Barta's bound for the XY model on a polyhedron of 20 triangles and 6 quadrilaterals

For 18 spins 1/2, H = Σ (−SᵢˣSⱼˣ − SᵢʸSⱼʸ) over 42 bonds: the path 1–2–…–18, 1–8, 1–10, 1–11, 2–4, 2–18, 3–5, 3–17, 3–18, 4–6, 4–8, 5–15, 5–17, 6–15, 7–9, 7–14, 8–10, 9–12, 9–14, 10–12, 11–13, 11–18, 12–14, 13–16, 15–17, 16–18. Bound the lowest energy E with total Sᶻ = 0, and the step from E to the lowest energy with Sᶻ = 1.

Bounds are rounded outwards (lower ones down, upper ones up) unless marked “about”, and the stars' minima are rounded down. Errors and the step's range come from the printed bounds.

Every exchange element is −1/2, though the graph has odd loops, so E ≥ min Hψ/ψ for any ψ > 0 on the 48,620 configurations with 9 spins down. If a counts antiparallel bonds, ψ = 1 has Hψ/ψ = −0.5a. As a is at most 32 and averages 42×2×9×9/(18×17) = 378/17, −16 ≤ E ≤ −11.117.

Take ψ = tᵃ with t = 1.09. Exchanging an antiparallel bond's spins adds −½t^(the change in a) to the diagonal energy. The worst configuration at 13 of the 23 values of a:
a | configurations | down spins of the worst | Hψ/ψ
32 | 18 | {2,3,5,6,8,11,12,14,16} | −½(4 + 6t⁻² + 6t⁻³ + 6t⁻⁴ + 8t⁻⁵ + t⁻⁶ + t⁻⁸) ≥ −12.116
29 | 204 | {2,3,6,7,8,11,12,15,16} | −½(3t + 3 + 2t⁻¹ + 10t⁻² + 7t⁻³ + 4t⁻⁴) ≥ −12.381
28 | 678 | {1,3,4,5,7,11,12,14,16} | −½(11 + 8t⁻¹ + 2t⁻² + 6t⁻³ + t⁻⁶) ≥ −12.627
27 | 1752 | {1,3,4,5,7,9,11,13,16} | −½(t² + 3t + 6 + 8t⁻¹ + 6t⁻² + 2t⁻³ + t⁻⁴) ≥ −12.551
25 | 4872 | {1,2,3,6,9,10,12,15,16} | −½(2t² + 6t + 9 + 4t⁻¹ + 4t⁻²) ≥ −12.477
23 | 6840 | {1,2,3,5,7,11,13,14,15} | −½(t⁴ + 2t³ + 3t² + 6t + 8 + 2t⁻¹ + t⁻²) ≥ −12.392
21 | 5396 | {3,4,5,8,9,10,12,13,16} | −½(6t³ + 6t² + 6t + 2 + t⁻¹) ≥ −12.179
19 | 3252 | {3,4,5,6,9…13} | −½(5t⁴ + 4t³ + 5t² + 3t + 2) ≥ −11.725
17 | 1368 | {1…6,11,12,13} | −½(t⁶ + 6t⁴ + 4t³ + 4t² + t + 1) ≥ −11.085
15 | 360 | {1…5,8,9,10,12} | −½(3t⁵ + 5t⁴ + 3t³ + 2t² + t + 1) ≥ −10.013
13 | 120 | {1…9} | −½(4t⁵ + 6t⁴ + t² + t + 1) ≥ −8.952
11 | 36 | {1,6…13} | −½(t⁸ + 2t⁶ + t⁴ + 2t³ + 2t² + 2t + t⁻¹) ≥ −7.412
6 | 2 | {1,7…14} | −½(3t⁸ + 3t⁶) ≥ −5.505
The other values of a give at least −12.553, so E ≥ −12.627. Raising t worsens the row a = 25, and lowering it a = 28. Numerically, those values of a hold 17% and 4.6% of the true state's weight.

For comparison, a star of d bonds with Sᶻ = m has its lowest level at −Δ/4 − ½√((d+1)²/4 + (Δ² − 1)m²) if |m| ≤ (d − 1)/2, where Δ = 0 is the zz coupling. Its polarized states, at Δd/4, lie higher. H is half the sum of the stars of 4 and 5 bonds around every site, with the minima −½√(2.5² − 1×0.5²) and −6/4, so E ≥ ½(−6×1.225 − 12×1.5) = −12.675.

The eigenvector certifies −11.71945 ≤ E ≤ −11.71944. Barta's and Rayleigh's bounds, each optimized, with parameters counted after symmetry and errors relative to that upper end:
  tᵃ (1 parameter, 0.1 s): −12.577 (7.3%) and −11.644 (0.64%)
  a factor per bond (6 parameters, 0.2 s): −12.423 (6.0%) and −11.655 (0.55%)
  + pairs at distance 2 (13 parameters, 0.5 s): −12.097 (3.2%) and −11.7117 (0.066%)
  + all pairs (18 parameters, 0.5 s): −11.890 (1.5%) and −11.7179 (0.013%)
Rayleigh's best t is about 1.136, and at its unrounded value Barta's bound is about −13.4.

With 8 spins down, such functions give [−11.766, −11.5683]. So by them alone the step lies between −11.766 + 11.7179 = −0.0481 and −11.5683 + 11.89 = 0.3217, which doesn't even show its sign. That sector's eigenvector certifies [−11.56984, −11.56983], and the two eigenvectors narrow the difference to [0.1496, 0.14962].